A quantum dot of twelve unit cubes in two layers

Layer 1:
A B ·
C D ·
E F ·

Layer 2:
· · ·
G H I
J K L

Layers are stacked along z, with x to the right and y up the page. Bound the lowest eigenvalue λ of the continuum −∇² in the union of A to L, with ψ = 0 on its surface. Where is the coarse lower bound's slack?

Bounds are rounded outwards (lower ones down, upper ones up). Gaps come from the printed bounds.

Enlarging the dot lowers λ, so the enclosing 3×3×2 box gives λ ≥ π²(1/9 + 1/9 + 1/4) ≥ 4.660. The ball of the same volume 12, with a radius just under 1.4203, lies lower too (Faber–Krahn), so λ ≥ π²/1.4203² ≥ 4.892. Along a wall-to-wall chord of length ℓ, the kinetic energy is at least π²/ℓ² per unit probability. Summed over the axis-parallel chords through a point, 1/ℓ² is 1/9 + 1/4 + 1/4 = 11/18 in C, D, E, F, G, H, J and K; 1/9 + 1/4 + 1 = 49/36 in A, B, I and L. So λ ≥ 11π²/18 ≥ 6.031.

A plane section, which costs at least its own lowest level (certified separately), can replace two of the chords. Each cube then pays for its section and for the chord normal to it.

normal | sections and their lower bounds | a cheapest cube | λ ≥
x | ACEGJ, BDFHK 4.69; IL 12.33 | G: 4.69 + π²/9 | 5.78
y | CDGHI, EFJKL 4.69; AB 12.33 | C: 4.69 + π²/9 | 5.78
z | ABCDEF, GHIJKL 3.56 | C: 3.56 + π²/4 | 6.02

The inscribed 2×2×2 box CDEFGHJK gives λ ≤ 3π²/4 ≤ 7.403. A better trial state mixes the normalized ground states of three boxes, each extended by zero: u₁ on CDEFGHJK (2×2×2, level 7.403), u₂ on ABCDEF (2×3×1, level 13.44) and u₃ on GHIJKL (3×2×1, level 13.44). Where they overlap, (∫uᵢuⱼ, ∫∇uᵢ·∇uⱼ) is (0.486, 2.94) for u₁u₂ and u₁u₃. These are rounded to the safe side, and ψ = 10u₁ + u₂ + u₃ has ∫ψ² ≥ 121.44 and ∫|∇ψ|² ≤ 884.78, so λ ≤ 7.286.

Hersch's method gives each shared face its own number p, and adds p∫ψ² over that face to the energy on one side and −p∫ψ² on the other, which changes nothing in total. Each cube then separates into intervals with these Robin coefficients at their ends (∞ at walls), and λ is at least the lowest cube's level. The table gives each interval's two coefficients and its ground state, with rounded constants and coordinates measured within the cube, and adds up the exact levels, each rounded down.

cube | x ends: ground state | y | z | level ≥
A | (∞, 0): sin(πx/2) | (−2.4, ∞): sinh(2.36(1−y)) | (∞, ∞): sin(πz) | 2.46 − 5.56 + 9.86 = 6.76
B | (0, ∞): cos(πx/2) | (−2.4, ∞): sinh(2.36(1−y)) | (∞, ∞): sin(πz) | 2.46 − 5.56 + 9.86 = 6.76
C | (∞, −0.1): sin(1.50x) | (0.1, 2.4): sin(1.19(1−y) + 0.46) | (∞, 0.3): sin(1.74z) | 2.26 + 1.42 + 3.03 = 6.71
D | (0.1, ∞): sin(1.63(1−x)) | (0.2, 2.4): sin(1.25(1−y) + 0.48) | (∞, 0): sin(πz/2) | 2.66 + 1.56 + 2.46 = 6.68
E | (∞, −0.2): sin(1.43x) | (∞, −0.1): sin(1.50y) | (∞, 0): sin(πz/2) | 2.05 + 2.26 + 2.46 = 6.77
F | (0.2, ∞): sin(1.69(1−x)) | (∞, −0.2): sin(1.43y) | (∞, −0.3): sin(1.35z) | 2.85 + 2.05 + 1.82 = 6.72
G | (∞, −0.2): sin(1.43x) | (0.2, ∞): sin(1.69(1−y)) | (−0.3, ∞): sin(1.35(1−z)) | 2.05 + 2.85 + 1.82 = 6.72
H | (0.2, 2.4): sin(1.25(1−x) + 0.48) | (0.1, ∞): sin(1.63(1−y)) | (0, ∞): cos(πz/2) | 1.56 + 2.66 + 2.46 = 6.68
I | (−2.4, ∞): sinh(2.36(1−x)) | (0, ∞): cos(πy/2) | (∞, ∞): sin(πz) | −5.56 + 2.46 + 9.86 = 6.76
J | (∞, −0.1): sin(1.50x) | (∞, −0.2): sin(1.43y) | (0, ∞): cos(πz/2) | 2.26 + 2.05 + 2.46 = 6.77
K | (0.1, 2.4): sin(1.19(1−x) + 0.46) | (∞, −0.1): sin(1.50y) | (0.3, ∞): sin(1.74(1−z)) | 1.42 + 2.26 + 3.03 = 6.71
L | (−2.4, ∞): sinh(2.36(1−x)) | (∞, 0): sin(πy/2) | (∞, ∞): sin(πz) | −5.56 + 2.46 + 9.86 = 6.76

Hence λ ≥ 6.68, set by D and H, which beats the planes' 6.02. Subdividing tightens this. Each row below uses the optimal p on its grid for the lower bound, and Rayleigh–Ritz with piecewise triquadratic functions for the upper one. Graded parts grow as 1:3:5 from both ends.

parts per side | numbers p | functions | lower | upper | gap/upper | time
1 | 18 | 39 | 6.72 | 7.07 | 5.0% | 8 ms
2 equal | 216 | 511 | 6.81 | 6.99 | 2.6% | 30 ms
4 equal | 2016 | 5055 | 6.890 | 6.968 | 1.1% | 0.5 s
4 graded | 2016 | 5055 | 6.909 | 6.964 | 0.79% | 0.5 s
6 graded | 7128 | 18239 | 6.932 | 6.961 | 0.42% | 3.6 s

With undivided cubes, the best p makes all 12 levels equal, and their Lagrange multipliers act as probabilities. On the best trial state the 12 inequalities have a total slack of 6.961 − 6.72 ≈ 0.24. The shares, uncertified, are:

cube | multiplier | trial probability | slack
D, H (each) | 15.6% | 14.6% | 23.3%
C, K (each) | 13.6% | 13.3% | 18.9%
F, G (each) | 10.3% | 11.2% | 2.9%
E, J (each) | 8.9% | 10.1% | 0.2%
B, I (each) | 0.8% | 0.4% | 2.5%
A, L (each) | 0.8% | 0.4% | 2.2%